A one-dimensional cluster A₂B₂ with contact forces

The real line holds two bosons A of mass 1 and two bosons B of mass 5. H = Σpᵢ²/2mᵢ + Σgᵢⱼδ(xᵢ − xⱼ) over six pairs (ħ = 1), where g(AA) = 1, g(AB) = −3 and g(BB) = −2. Is A₂B₂ stable, and where is the bottom E of its spectrum?

Decimal bounds, including those on the margin of stability, are rounded outwards (lower ones down, upper ones up). Percentages come from the printed bounds.

A pair of reduced mass μ has the cusp exp(−κ|x|), with κ = −μg: κ(AA) = −1 × 1/2 = −1/2, κ(AB) = 3 × 5/6 = 5/2 and κ(BB) = 2 × 5/2 = 5. So AB is bound at −½ × 5/2 × 3 = −15/4 and B₂ is bound at −½ × 5 × 2 = −5.

Hall–Post: the internal kinetic energy is the sum of the pairs' relative ones with weights (mᵢ + mⱼ)/12, and each weight divides that pair's energy. Dropping the AA repulsion leaves E ≥ −4 × (15/4)/(1/2) − 5/(5/6) = −36.

Barta: E is at least the least Hψ/ψ of any positive ψ. The product ψ of the six cusps cancels every δ, and decays in each gap at the rate a = Σκ of the pairs spanning it. With vᵢ = −∂ᵢ ln ψ/mᵢ, the four orderings up to reflection have
ordering | a | v | Hψ/ψ = −Σ½mv² | probability
AABB | 9/2, 10, 10 | −9/2, −11/2, 0, 2 | −81/8 − 121/8 − 10 = −141/4 | 342/1183
ABAB | 9/2, 19/2, 10 | −9/2, −1, −1/2, 2 | −81/8 − 5/2 − 1/8 − 10 = −91/4 | 360/1183
ABBA | 9/2, 19/2, 9/2 | −9/2, −1, 1, 9/2 | −81/8 − 5/2 − 5/2 − 81/8 = −101/4 | 400/1183
BAAB | 10, 19/2, 10 | −2, 1/2, −1/2, 2 | −10 − 1/8 − 1/8 − 10 = −81/4 | 81/1183
The least value, in AABB, proves E ≥ −141/4 = −35.2500. The probabilities go as 1/Πa, halved for ABBA and BAAB with no separate mirror image, and averaging gives E ≤ −127943/4732 ≤ −27.0378.

The v need not be a gradient. Squaring ∂ᵢ + mᵢvᵢ proves E ≥ −max Σ½mv² whenever the separation speeds of two neighbours, before and after their exchange, add up to at least −2g: −2 for AA, 6 for AB and 4 for BB. The optimum rounds to this, with v reversed and negated in mirror images.
ordering | v | Σ½mv²
AABB | −3.8, −4.8, −0.14, 1.86 | 27.438
ABAB | −4.52, −1.35, −0.01, 2.25 | 27.42775
ABBA | −4.74, −1, 1, 4.74 | 27.4676
BAAB | −2.33, 0.5, −0.5, 2.33 | 27.3945
In AABB, for instance, AA has 2 × (−1) = −2, AB has 4.66 + 1.34 = 6 with ABAB and BB has 2 × 2 = 4. Hence E ≥ −27.4676.

For an upper bound, let the rate in a gap depend freely on the two groups that it separates: a = 4.5 for A–AB₂, 10.3 for B–A₂B, 9.3 for A₂–B₂ and 10.1 for AB–AB.
ordering | probability, rounded to sum to 1 | v | Σ½mv² | contacts Σga
AABB | 0.3149 | −4.5, −4.8, −0.2, 2.06 | 32.35 | 4.5 − 27.9 − 20.6 = −44
ABAB | 0.2900 | −4.5, −1.12, −0.2, 2.06 | 23.89 | −13.5 − 30.3 − 30.9 = −74.7
ABBA | 0.3318 | −4.5, −1.12, 1.12, 4.5 | 26.52 | −13.5 − 20.2 − 13.5 = −47.2
BAAB | 0.0633 | −2.06, 0.2, −0.2, 2.06 | 21.26 | −30.9 + 10.1 − 30.9 = −51.7
The unrounded entries give E ≤ −27.1890, and sums of 3, 8 and 24 such functions, with identical particles told apart and then symmetrized, give −27.2237, −27.2696 and −27.2859 (0.91 s).

Against E ≤ −27.2859, relative gaps are 32% for Hall–Post, 29% for Barta and 0.57% for the unrounded v, whose bound is −27.4425 (10 ms). Dropping the AA repulsion lowers that to −29.546. Uncertified, the optimum's multipliers (and the trial state) give probability 0.355 (0.330) to AABB, 0.322 (0.325) to ABBA and 0.271 (0.288) to ABAB, the trial state's three likeliest orderings, while ⟨δ⟩ is 1.93 (1.99) for AA, 3.66 (3.63) for AB and 6.43 (6.54) for BB.

The same bound on the fragments gives thresholds of at least −17.0672 for A + AB₂, −15/2 for AB + AB, at least −6.4826 for B + A₂B and −5 for A₂ + B₂. So A₂B₂ is stable, by at least 10.2187, or about 37% of |E|.